Order of two Bloch levels at R in a simple cubic lattice with space group Pm3̄

A particle in the infinite continuum has H = −∇² + V, with

V = 0.8 C₁ + 1.5 C₂ − 0.4 C₃
C₁ = cos x + cos y + cos z
C₂ = cos x cos y cos z
C₃ = cos(2x + z) + cos(2x − z) + cyclic

Lengths are in units of a/2π and energies of (2πħ/a)²/2m, for a cube of side a. Reciprocal vectors G = (h, j, l) have integer entries, and |G|² = h² + j² + l².

At Bloch vector k = (1/2, 1/2, 1/2), sector A is even under (x, y, z) → (x, −y, z), and odd under (−x, y, z) and (−x, −y, −z). Sector B is even under (−x, y, z) and (−y, −z, x). Bound their lowest levels, E_A and E_B, and Δ = E_B − E_A. “+ cyclic” adds the two images, under x → y → z → x, of all the terms before it in its sum.

Bounds are rounded outwards (lower ones down, upper ones up). Percentages, and bounds on Δ for this V, come from the printed numbers.

Term by term V ≥ −(0.8×3 + 1.5×1 + 0.4×6) = −6.3, and subdividing the cell proves V ≥ v = −2.23.

Sector A has symmetrized waves of kinetic energy 0.75, 2.75, 2.75, …, of which 21 are needed.

function | kinetic energy t | mean square
f₁ = sin(x/2) cos(y/2) cos(z/2) | 0.75 | 1/8
f₂ = sin(3x/2) cos(y/2) cos(z/2) | 2.75 | 1/8
f₃ = sin(x/2) cos(3y/2) cos(z/2) | 2.75 | 1/8
f₄ = sin(x/2) cos(y/2) cos(3z/2) | 2.75 | 1/8
f₅ = sin(3x/2) cos(3y/2) cos(z/2) | 4.75 | 1/8
f₆ = sin(3x/2) cos(y/2) cos(3z/2) | 4.75 | 1/8
f₇ = sin(x/2) cos(3y/2) cos(3z/2) | 4.75 | 1/8
f₈ = sin(5x/2) cos(y/2) cos(z/2) | 6.75 | 1/8
f₉ = sin(3x/2) cos(3y/2) cos(3z/2) | 6.75 | 1/8
f₁₀ = sin(x/2) cos(5y/2) cos(z/2) | 6.75 | 1/8
f₁₁ = sin(x/2) cos(y/2) cos(5z/2) | 6.75 | 1/8
f₁₂ = sin(5x/2) cos(3y/2) cos(z/2) | 8.75 | 1/8
f₁₃ = sin(5x/2) cos(y/2) cos(3z/2) | 8.75 | 1/8
f₁₄ = sin(3x/2) cos(5y/2) cos(z/2) | 8.75 | 1/8
f₁₅ = sin(3x/2) cos(y/2) cos(5z/2) | 8.75 | 1/8
f₁₆ = sin(x/2) cos(3y/2) cos(5z/2) | 8.75 | 1/8
f₁₇ = sin(5x/2) cos(3y/2) cos(3z/2) | 10.75 | 1/8
f₁₈ = sin(3x/2) cos(3y/2) cos(5z/2) | 10.75 | 1/8
f₁₉ = sin(7x/2) cos(y/2) cos(z/2) | 12.75 | 1/8
f₂₀ = sin(5x/2) cos(5y/2) cos(z/2) | 12.75 | 1/8
f₂₁ = sin(7x/2) cos(y/2) cos(3z/2) | 14.75 | 1/8

C₁f₁ = (1/2) f₁ + (1/2) f₂ + (1/2) f₃ + (1/2) f₄
C₂f₁ = −(1/8) f₁ + (1/8) f₂ − (1/8) f₃ − (1/8) f₄ + (1/8) f₅ + (1/8) f₆ − (1/8) f₇ + (1/8) f₉
C₃f₁ = −(1/2) f₂ − (1/2) f₃ + (1/2) f₄ + (1/2) f₅ − (1/2) f₆ + (1/2) f₇ + (1/2) f₈ − (1/2) f₁₀ + (1/2) f₁₁ + (1/2) f₁₃ + (1/2) f₁₄ + (1/2) f₁₆
Vf₁ = 0.2125 f₁ + 0.7875 f₂ + 0.4125 f₃ + 0.0125 f₄ − 0.0125 f₅ + 0.3875 f₆ − 0.3875 f₇ − 0.2 f₈ + 0.1875 f₉ + 0.2 f₁₀ − 0.2 f₁₁ − 0.2 f₁₃ − 0.2 f₁₄ − 0.2 f₁₆
C₁f₂ = (1/2) f₁ + f₂ + (1/2) f₅ + (1/2) f₆ + (1/2) f₈
C₂f₂ = (1/8) f₁ + (1/8) f₃ + (1/8) f₄ + (1/8) f₇ + (1/8) f₈ + (1/8) f₁₂ + (1/8) f₁₃ + (1/8) f₁₇
C₃f₂ = −(1/2) f₁ + (1/2) f₃ − (1/2) f₄ + (1/2) f₆ + (1/2) f₉ + (1/2) f₁₀ + (1/2) f₁₂ + (1/2) f₁₅ + (1/2) f₁₈ + (1/2) f₁₉ + (1/2) f₂₀ + (1/2) f₂₁
Vf₂ = 0.7875 f₁ + 0.8 f₂ − 0.0125 f₃ + 0.3875 f₄ + 0.4 f₅ + 0.2 f₆ + 0.1875 f₇ + 0.5875 f₈ − 0.2 f₉ − 0.2 f₁₀ − 0.0125 f₁₂ + 0.1875 f₁₃ − 0.2 f₁₅ + 0.1875 f₁₇ − 0.2 f₁₈ − 0.2 f₁₉ − 0.2 f₂₀ − 0.2 f₂₁

So f₁ has energy θ = 0.75 + 0.2125 = 0.9625, and squared couplings (after normalization) w₂ = 0.7875² = 3969/6400, w₃ = 0.4125² = 1089/6400, w₄ = 0.0125² = 1/6400, w₅ = 0.0125² = 1/6400, w₆ = 0.3875² = 961/6400, w₇ = 0.3875² = 961/6400, w₈ = 0.2² = 0.04, w₉ = 0.1875² = 9/256, w₁₀ = 0.2² = 0.04, w₁₁ = 0.2² = 0.04, w₁₃ = 0.2² = 0.04, w₁₄ = 0.2² = 0.04 and w₁₆ = 0.2² = 0.04. Orthogonal to f₁ and f₂, H ≥ t + v ≥ 2.75 − 2.23 = 0.52. So E = 0.11 is a lower bound if the Schur complement of H − E on f₁ and f₂ is nonnegative. Each other function lowers that by at most the product of its couplings over t + v − E, which leaves 1/8 × [[a, b], [b, c]], with
a = 0.8525 − 0.1703125/0.41 − (1923/6400)/2.41 − (993/6400)/4.41 − 0.12/6.41 ≥ 0.258
c = 3.44 − 0.1503125/0.41 − (301/1280)/2.41 − (2721/6400)/4.41 − 0.0753125/6.41 − (481/6400)/8.41 − 0.08/10.41 − 0.04/12.41 ≥ 2.847
|b| = |0.7875 + 0.0003125/0.41 + (1/6400)/2.41 + 0.195/4.41 + 0.0375/6.41| ≤ 0.839
As a > 0 and ac ≥ b², E_A ≥ 0.11. From above, f₁ + u f₂ has energy (0.9625 + 1.575 u + 3.55 u²)/(1 + u²), and u = −0.28 gives E_A ≤ 0.75.

Sector B starts at t = 0.75, 2.75, 4.75, …, of which eleven are needed.

function | t | mean square
g₁ = cos(x/2) cos(y/2) cos(z/2) | 0.75 | 1/8
g₂ = cos(3x/2) cos(y/2) cos(z/2) + cyclic | 2.75 | 3/8
g₃ = cos(3x/2) cos(3y/2) cos(z/2) + cyclic | 4.75 | 3/8
g₄ = cos(5x/2) cos(y/2) cos(z/2) + cyclic | 6.75 | 3/8
g₅ = cos(3x/2) cos(3y/2) cos(3z/2) | 6.75 | 1/8
g₆ = cos(5x/2) cos(3y/2) cos(z/2) + cyclic | 8.75 | 3/8
g₇ = cos(5x/2) cos(y/2) cos(3z/2) + cyclic | 8.75 | 3/8
g₈ = cos(5x/2) cos(3y/2) cos(3z/2) + cyclic | 10.75 | 3/8
g₉ = cos(7x/2) cos(y/2) cos(z/2) + cyclic | 12.75 | 3/8
g₁₀ = cos(5x/2) cos(5y/2) cos(z/2) + cyclic | 12.75 | 3/8
g₁₁ = cos(7x/2) cos(y/2) cos(3z/2) + cyclic | 14.75 | 3/8

C₁g₁ = (3/2) g₁ + (1/2) g₂
C₂g₁ = (1/8) g₁ + (1/8) g₂ + (1/8) g₃ + (1/8) g₅
C₃g₁ = (1/2) g₂ + (1/2) g₃ + (1/2) g₄ + (1/2) g₇
Vg₁ = 1.3875 g₁ + 0.3875 g₂ − 0.0125 g₃ − 0.2 g₄ + 0.1875 g₅ − 0.2 g₇
C₁g₂ = (3/2) g₁ + g₂ + g₃ + (1/2) g₄
C₂g₂ = (3/8) g₁ + (1/4) g₂ + (1/8) g₃ + (1/8) g₄ + (1/8) g₆ + (1/8) g₇ + (1/8) g₈
C₃g₂ = (3/2) g₁ + g₂ + (1/2) g₃ + (1/2) g₄ + (3/2) g₅ + g₆ + (1/2) g₈ + (1/2) g₉ + (1/2) g₁₀ + (1/2) g₁₁
Vg₂ = 1.1625 g₁ + 0.775 g₂ + 0.7875 g₃ + 0.3875 g₄ − 0.6 g₅ − 0.2125 g₆ + 0.1875 g₇ − 0.0125 g₈ − 0.2 g₉ − 0.2 g₁₀ − 0.2 g₁₁

Here θ = 0.75 + 1.3875 = 2.1375, and w₂ = 0.3875²×3 = 2883/6400, w₃ = 0.0125²×3 = 3/6400, w₄ = 0.2²×3 = 0.12, w₅ = 0.1875² = 9/256 and w₇ = 0.2²×3 = 0.12. Keeping g₁ and g₂, with E = 1.56 below 4.75 − 2.23:
a = 0.5775 − (3/6400)/0.96 − (993/6400)/2.96 − 0.12/4.96 ≥ 0.5
c = 5.895 − (11907/6400)/0.96 − (5187/6400)/2.96 − 0.2409375/4.96 − (3/6400)/6.96 − 0.24/8.96 − 0.12/10.96 ≥ 3.596
|b| = |1.1625 + (189/6400)/0.96 + 0.345/2.96 + 0.1125/4.96| ≤ 1.333
As a > 0 and ac ≥ b², E_B ≥ 1.56. From above, g₁ + u g₂ has energy (2.1375 + 2.325 u + 10.575 u²)/(1 + 3 u²), and u = −0.23 gives E_B ≤ 1.87.

So far 0.81 ≤ Δ ≤ 1.76, which already puts A lower. Now let P project on a sector's n functions of least kinetic energy, listed above or not. Ritz's upper bound ignores the rest. Schur's lower bound keeps the couplings to them, but lowers V to −2.23 among them. Aronszajn's lowers W = V + 2.23 ≥ 0 to WP(PWP)⁻¹PW, and also bounds the second level, which Temple's inequality needs.

sector | n | Ritz (upper) | Schur | Aronszajn | Temple | (upper − best lower)/splitting | time
A | 1 | 0.97 | −0.24 | −0.02 | no bound | 81% | 5 ms
A | 4 | 0.67 | 0.40 | 0.44 | −0.07 | 19% | 5 ms
A | 11 | 0.539 | 0.512 | 0.514 | 0.417 | 2.1% | 5 ms
A | 26 | 0.5209 | 0.5194 | 0.5195 | 0.5083 | 0.11% | 8 ms
A | 60 | 0.5196741 | 0.5196642 | 0.5196643 | 0.5195082 | 0.00080% | 15 ms
B | 1 | 2.14 | 0.27 | 0.38 | −2.41 | 145% | 4 ms
B | 3 | 1.83 | 1.67 | 1.68 | 1.46 | 12% | 4 ms
B | 7 | 1.7417 | 1.7364 | 1.7366 | 1.7112 | 0.42% | 4 ms
B | 17 | 1.73781 | 1.73759 | 1.73759 | 1.73539 | 0.018% | 5 ms
B | 40 | 1.73761760 | 1.73761735 | 1.73761735 | 1.73761221 | 2.1×10⁻⁵% | 8 ms

Hence 1.21794325 ≤ Δ ≤ 1.21795330, and A is lower. Among all the levels at this k (uncertified), E_A is shared by bands 5 to 7 and E_B is band 8.

First-order perturbation theory gives Δ = 1.175. Second order gives 0.9625 − (5059/6400)/2 − (1923/6400)/4 − (993/6400)/6 − 0.12/8 ≈ 0.451 for A, which is provably too low, by about 5.6% of |Δ|. For B it gives 2.1375 − (2883/6400)/2 − (3/6400)/4 − (993/6400)/6 − 0.12/8 ≈ 1.871, which is provably too high, by about 11% of |Δ|.

With λV in place of V, the two unrounded second-order sums predict Δ ≈ 1.175 λ + 0.245 λ².

λ | predicted | certified Δ
−1 | −0.930 | [−0.860, −0.859]
0.25 | 0.309 | [0.306, 0.307]
0.5 | 0.649 | [0.625, 0.626]
1 | 1.42 | [1.21, 1.22]
2 | 3.33 | [1.83, 1.84]
4 | 8.62 | [2.12, 2.13]